Sharing the kinetic energy among the terms of the potential −0.5/r + 0.25r + r³

In the continuum in three dimensions, H = −∇² + V(r) (ħ = 1, mass ½), with V(r) = −0.5/r + 0.25r + r³. Bound the lowest level E for ℓ = 1, ℓ = 3 and ℓ = 5 by splitting H into three one-term problems. Errors, in brackets, are relative to the kinetic energy.

Bounds are rounded outwards (lower ones down, upper ones up), and the scaled levels ε are rounded down. Errors come from the printed numbers.

Give each term a share x of T = −∇². The lowest level of a sum is at least the sum of the lowest levels, which by scaling are 0.25ε/x for −0.5/r, 0.25^(2/3) x^(1/3) ε for 0.25r and x^(3/5) ε for r³. Each ε is the level for coefficients of unit size. It depends on λ, where the centrifugal term is (λ² − ¼)/r². For −1/r, ε = −1/(1 + 2λ)². Validated node counts bound ε from below in the other cases. The best shares make ⟨T⟩ equal in the pieces' own ground states. Next, λ²/r² can have its own shares y, so that a piece's kinetic part is proportional to x(−d²/dr² − 1/(4r²)) + yλ²/r², and its own λ is λ√(y/x). The best y make the pieces agree on ⟨1/r²⟩ too. Moments are uncertified, as is a piece's slack, which is its energy in the true state minus its lowest level. Errors are measured from the middle of the true level's interval.

For ℓ = 1, λ = 1.5, and the true level has 6.04050 < E < 6.04051, ⟨T⟩ ≈ 3.87 and ⟨1/r²⟩ ≈ 1.01. With ε = −0.0625, 3.36125 and 6.19185, equal shares give −0.047 + 0.925 + 3.203, or E ≥ 4.08 (51%), and ⟨T⟩ ≈ 0.141, 0.925 and 5.77. Shares 0.0635, 0.0388 and 0.8977 give −0.2461 + 0.4516 + 5.8036, or E ≥ 6.009 (0.81%), with ⟨T⟩ ≈ 3.88, 3.88 and 3.88, and ⟨1/r²⟩ ≈ 1.29, 1.09 and 0.995. With both kinds of share:
term | x | y | own λ | ε | level | ⟨1/r²⟩ | share of slack
−0.5/r | 0.02 | 0.0885 | 3.1554 | −0.0187104 | −0.23388 | 1.01 | 76%
0.25r | 0.031 | 0.0446 | 1.7992 | 3.63768 | 0.45349 | 1.01 | 19%
r³ | 0.949 | 0.8669 | 1.4336 | 6.00257 | 5.81697 | 1.01 | 5%
This sums to E ≥ 6.0365 (0.10%), so y removes 87% of the error. The radial function r exp(−½(r/b)²) has ⟨H⟩ ≈ 2.5/b² − 0.376126/b + 0.376126b + 4.51352b³. At b = 0.802 that is 3.88679 − 0.46899 + 0.30165 + 2.32830, so E ≤ 6.0478 (0.19%). The radial function r exp(−½(r/b)^2.1) has ⟨H⟩ ≈ 2.762372/b² − 0.3926077/b + 0.358659b + 3.86989b³. At b = 0.844 that is 3.87791 − 0.46517 + 0.30271 + 2.32662, so E ≤ 6.0421 (0.041%).

For ℓ = 3, λ = 3.5, and the true level has 12.347142 < E < 12.347143, ⟨T⟩ ≈ 7.51 and ⟨1/r²⟩ ≈ 0.468. With ε = −0.015625, 5.05092 and 12.2734, equal shares give −0.012 + 1.390 + 6.349, or E ≥ 7.72 (62%), and ⟨T⟩ ≈ 0.0352, 1.39 and 11.4. Shares 0.0228, 0.0265 and 0.9507 give −0.17133 + 0.59760 + 11.90669, or E ≥ 12.332 (0.20%), with ⟨T⟩ ≈ 7.51, 7.52 and 7.51, and ⟨1/r²⟩ ≈ 0.537, 0.491 and 0.466. With both kinds of share:
term | x | y | own λ | ε | level | ⟨1/r²⟩
−0.5/r | 0.0057 | 0.0271 | 7.6316 | −0.00378085 | −0.165827 | 0.469
0.25r | 0.019 | 0.0291 | 4.3315 | 5.67259 | 0.600702 | 0.468
r³ | 0.9753 | 0.9438 | 3.4430 | 12.0915 | 11.911408 | 0.468
This sums to E ≥ 12.34628 (0.011%), so y removes 94% of the error. The radial function r³ exp(−½(r/b)^2.2) has ⟨H⟩ ≈ 5.691701/b² − 0.287702/b + 0.460112b + 7.225917b³. At b = 0.87 that is 7.519753 − 0.330692 + 0.400297 + 4.758288, so E ≤ 12.34765 (0.0068%).

For ℓ = 5, λ = 5.5, and the true level has 19.114347 < E < 19.114348, ⟨T⟩ ≈ 11.5 and ⟨1/r²⟩ ≈ 0.317. With ε = −1/144, 6.49301 and 18.9161, equal shares give −0.01 + 1.79 + 9.78, or E ≥ 11.5 (66%), and ⟨T⟩ ≈ 0.0156, 1.79 and 17.6. Shares 0.0123, 0.0204 and 0.9673 give −0.14115 + 0.70407 + 18.54250, or E ≥ 19.1054 (0.078%), with ⟨T⟩ ≈ 11.5, 11.5 and 11.5, and ⟨1/r²⟩ ≈ 0.348, 0.328 and 0.316. With both kinds of share:
term | x | y | own λ | ε | level | ⟨1/r²⟩
−0.5/r | 0.0029 | 0.0138 | 11.998 | −0.00160056 | −0.137979 | 0.317
0.25r | 0.014 | 0.0218 | 6.8632 | 7.38912 | 0.706744 | 0.317
r³ | 0.9831 | 0.9644 | 5.4474 | 18.7358 | 18.545172 | 0.317
This sums to E ≥ 19.11393 (0.0036%), so y removes 95% of the error. The radial function r⁵ exp(−½(r/b)^2.2) has ⟨H⟩ ≈ 8.471673/b² − 0.236572/b + 0.548918b + 11.734104b³. At b = 0.858 that is 11.507861 − 0.275725 + 0.470972 + 7.411597, so E ≤ 19.11471 (0.0032%).